A quantum dot of ten unit cubes in two layers

Layer 1:
· · A ·
B C D E

Layer 2:
· · F G
H I J ·

Layers are stacked along z, with x to the right and y up the page. Bound the lowest eigenvalue λ of the continuum −∇² in the union of A to J, with ψ = 0 on its surface. How is the kinetic energy shared between the directions?

Bounds, including the ranges in percent, are rounded outwards (lower ones down, upper ones up). Gaps and those ranges come from the printed bounds.

Enlarging the dot lowers λ, so the enclosing 4×2×2 box gives λ ≥ π²(1/16 + 1/4 + 1/4) ≥ 5.551. The ball of the same volume 10, with a radius just under 1.3366, lies lower too (Faber–Krahn), so λ ≥ π²/1.3366² ≥ 5.524. Along a wall-to-wall chord of length ℓ, the kinetic energy is at least π²/ℓ² per unit probability. Summed over the axis-parallel chords through a point, 1/ℓ² is 1/16 + 1/4 + 1/4 = 9/16 in D; 1/9 + 1/4 + 1/4 = 11/18 in J; 1/4 + 1/4 + 1/4 = 3/4 in F; 1/16 + 1/4 + 1 = 21/16 in B and C; 1/9 + 1/4 + 1 = 49/36 in H and I; 1/4 + 1/4 + 1 = 3/2 in A; and no less in E and G. So λ ≥ 9π²/16 ≥ 5.551.

A plane section, which costs at least its own lowest level (certified separately), can replace two of the chords. Each cube then pays for its section and for the chord normal to it.

normal | sections and their lower bounds | a cheapest cube | λ ≥
x | ADFJ 4.93; BH, CI 12.33; E, G 19.73 | D: 4.93 + π²/16 | 5.54
y | BCDEHIJ 3.49; AFG 9.58 | D: 3.49 + π²/4 | 5.95
z | ABCDE 8.03; FGHIJ 8.51 | A: 8.03 + π²/4 | 10.49

The inscribed 3×1×2 box BCDHIJ gives λ ≤ 49π²/36 ≤ 13.44. A better trial state mixes the normalized ground states of four boxes, each extended by zero: u₁ on BCDHIJ (3×1×2, level 13.44), u₂ on ADFJ (1×2×2, level 14.81), u₃ on BCDE (4×1×1, level 20.36) and u₄ on FG (2×1×1, level 22.21). Where they overlap, (∫uᵢuⱼ, ∫∇uᵢ·∇uⱼ) is (0.214, 1.30) for u₁u₂; (0.534, 6.93) for u₁u₃; (0.208, 1.16) for u₂u₃; (0.216, 1.61) for u₂u₄. These are rounded to the safe side, and ψ = 10u₁ + 7u₂ + u₃ + u₄ has ∫ψ² ≥ 197.576 and ∫|∇ψ|² ≤ 2471.64, so λ ≤ 12.51.

Hersch's method gives each shared face its own number p, and adds p∫ψ² over that face to the energy on one side and −p∫ψ² on the other, which changes nothing in total. Each cube then separates into intervals with these Robin coefficients at their ends (∞ at walls), and λ is at least the lowest cube's level. The table gives each interval's two coefficients and its ground state, with rounded constants and coordinates measured within the cube, and adds up the exact levels, each rounded down.

cube | x ends: ground state | y | z | level ≥
A | (∞, ∞): sin(πx) | (−1.3, ∞): sinh(0.978(1−y)) | (∞, −0.4): sin(1.26z) | 9.86 − 0.96 + 1.59 = 10.49
B | (∞, −1.6): sinh(1.43x) | (∞, ∞): sin(πy) | (∞, 0): sin(πz/2) | −2.04 + 9.86 + 2.46 = 10.28
C | (1.6, −1.3): sinh(1.28x + 1.1) | (∞, ∞): sin(πy) | (∞, −0.1): sin(1.50z) | −1.64 + 9.86 + 2.26 = 10.48
D | (1.3, 3): sin(1.71(1−x) + 0.52) | (∞, 1.3): sin(2.12y) | (∞, 0.2): sin(1.69z) | 2.90 + 4.49 + 2.85 = 10.24
E | (−3, ∞): sinh(2.98(1−x)) | (∞, ∞): sin(πy) | (∞, ∞): sin(πz) | −8.91 + 9.86 + 9.86 = 10.81
F | (∞, 3): sin(2.46x) | (−0.6, ∞): sin(1.05(1−y)) | (0.4, ∞): sin(1.79(1−z)) | 6.03 + 1.10 + 3.20 = 10.33
G | (−3, ∞): sinh(2.98(1−x)) | (∞, ∞): sin(πy) | (∞, ∞): sin(πz) | −8.91 + 9.86 + 9.86 = 10.81
H | (∞, −1.6): sinh(1.43x) | (∞, ∞): sin(πy) | (0, ∞): cos(πz/2) | −2.04 + 9.86 + 2.46 = 10.28
I | (1.6, −1.5): sinh(1.49x + 1.7) | (∞, ∞): sin(πy) | (0.1, ∞): sin(1.63(1−z)) | −2.24 + 9.86 + 2.66 = 10.28
J | (1.5, ∞): sin(2.17(1−x)) | (∞, 0.6): sin(1.88y) | (−0.2, ∞): sin(1.43(1−z)) | 4.72 + 3.53 + 2.05 = 10.30

Hence λ ≥ 10.24, set by D, which falls short of the planes' 10.49. Subdividing tightens this. Each row below uses the optimal p on its grid for the lower bound, and Rayleigh–Ritz with piecewise triquadratic functions for the upper one. Graded parts grow as 1:3:5 from both ends.

parts per side | numbers p | functions | lower | upper | gap/upper | time
1 | 12 | 25 | 10.35 | 11.74 | 12% | 8 ms
2 equal | 168 | 387 | 10.69 | 11.53 | 7.3% | 30 ms
4 equal | 1632 | 4039 | 11.03 | 11.43 | 3.5% | 0.3 s
4 graded | 1632 | 4039 | 11.13 | 11.41 | 2.5% | 0.3 s
6 graded | 5832 | 14795 | 11.25 | 11.39 | 1.2% | 2.8 s

Let T be the ground state's kinetic energy along one axis. Multiplying that term by t is the same as dividing lengths along the axis by √t, and the new level is at most 11.39 + (t − 1)T.

axis | t | lower | upper | hence
x | 0.64 | 9.49 | 9.70 | T ≤ 5.28
x | 1.44 | 12.37 | 12.63 | T ≥ 2.22
y | 0.64 | 9.02 | 9.18 | T ≤ 6.59
y | 1.44 | 12.93 | 13.25 | T ≥ 3.50
z | 0.64 | 10.15 | 10.43 | T ≤ 3.45
z | 1.44 | 12.29 | 12.56 | T ≥ 2.04

With 11.25 ≤ λ ≤ 11.39, T is 19% to 47% of λ along x (the best trial state has 32.7%), 30% to 59% of λ along y (the best trial state has 44.0%) and 17% to 31% of λ along z (the best trial state has 23.3%).